Driven two-photon Jaynes–Cummings model with a Stark term: lowest level of a sector

A doublet (σz = ±1, σ₊ = σ₋† = |↑⟩⟨↓|) couples to an untruncated oscillator a. In units of a's quantum,
H = a†a + 0.1σz + 0.1σz a†a + 0.1(a²σ₊ + a†²σ₋) + 0.25(σ₊ + σ₋).
Enclose the lowest energy E among the states that H connects to |0,↓⟩ (no quanta).

Bounds are rounded outwards (lower ones down, upper ones up). Gaps, misses and percentage errors come from the printed numbers.

a²σ₊ annihilates |0,↓⟩, and σ₊ and a†²σ₋ alternately generate |0,↓⟩, |0,↑⟩, |2,↓⟩, |2,↑⟩, |4,↓⟩, …. In this chain d(n) = ⟨n|H|n⟩ and β(n) = ⟨n−1|H|n⟩², counting sites from 0.
|2j,↓⟩: d(2j) = 2j − 0.1 − 0.1(2j) = 1.8j − 0.1, β(2j) = 0.01(2j)(2j−1).
|2j,↑⟩: d(2j+1) = 2j + 0.1 + 0.1(2j) = 2.2j + 0.1, β(2j+1) = 0.0625.
Thus d = −0.1, 0.1, 1.7, 2.3, 3.5, 4.5, 5.3, 6.7, … and β = 0, 0.0625, 0.02, 0.0625, 0.12, 0.0625, 0.3, 0.0625, ….

For any weight q > 0, a link can lower the energy by at most qψ(n)² + (β/q)ψ(n−1)², by a completed square. So H ≥ diag R, with R(n) = d(n) − q(n) − β(n+1)/q(n+1) and q(0) = 0. The weights q(2j) = 0.25(2j) and q(2j+1) = 0.25 give
R(2j) = 1.8j − 0.1 − 0.25(2j) − 0.25 = 1.3j − 0.35,
R(2j+1) = 2.2j + 0.1 − 0.25 − 0.04(2j+1) = 2.12j − 0.19.
So R = −0.35, −0.19, 0.95, 1.93, 2.25, … and E ≥ R(0) = −0.35.

Now keep sites 0 to 3 exact. For the tail, q(2j) = 0.8(2j) and q(2j+1) = 2.5 give
R(2j) = 1.8j − 0.1 − 0.8(2j) − 0.025 = 0.2j − 0.125,
R(2j+1) = 2.2j + 0.1 − 2.5 − 0.0125(2j+1) = 2.175j − 2.4125.
Beyond site 3, R(n) ≥ R(4) = 0.275 ≥ x = −0.2727, so there the pivots of H − x, eliminated inwards by p(n) = d(n) − x − β(n+1)/p(n+1), are at least q(n). From q(4) = 3.2, rounding down:
p(3): 2.5727 − 0.12/3.2 → 2.5352
p(2): 1.9727 − 0.0625/2.5352 → 1.948
p(1): 0.3727 − 0.02/1.948 → 0.3624
p(0): 0.1727 − 0.0625/0.3624 → 0.0002
All are positive, so E ≥ −0.2727. The state ψ = (20, −14, 1) has Σψ² = 597 and Σdψ² = −40 + 19.6 + 1.7 = −18.7, and the links subtract 2(280√0.0625 + 14√0.02) ≥ 143.959, so ⟨H⟩ ≤ (−18.7 − 143.959)/597 ≤ −0.2724.

The coupling lowers the level by S = d(0) − E ≈ 0.173. Each row is a separate certificate, whose pivots keep more digits than the worked ones.
last site kept | lower (pivots) | upper (chain cut there) | gap/S | time
1 | −0.2733 | −0.2692 | 0.024 | 3 ms
2 | −0.272529 | −0.272486 | 2.5e-4 | 3 ms
3 | −0.27252789 | −0.27252727 | 3.6e-6 | 4 ms
4 | −0.2725277959 | −0.2725277923 | 2.1e-8 | 4 ms

The bound −0.35 misses by 45% of S, of which 69% is ⟨R⟩ − R(0) and 31% the dropped squares. Uncertified, ⟨a†a⟩ ≈ 0.00343 and ⟨σz⟩ ≈ −0.356.

Second-order perturbation theory about site 0 gives −0.1 − 0.0625/0.2 ≈ −0.413, which is too low by 81% of S. Fourth order adds (0.0625/0.2²)(0.0625/0.2 − 0.02/1.8) ≈ 0.471, and the sum, 0.058, is too high by 191% of S.

With the couplings scaled by λ, new round weights, and the miss and S taken from each row's upper bound:
λ | bound from the least R | E | its miss/S
0.25 | −0.1313 | [−0.1180, −0.1179] | 75%
0.5 | −0.16250 | [−0.16059, −0.16058] | 3.2%
1.5 | −0.4750 | [−0.3965, −0.3964] | 27%
2 | −0.5750 | [−0.5254, −0.5253] | 12%
3 | −0.8500 | [−0.7918, −0.7917] | 8.4%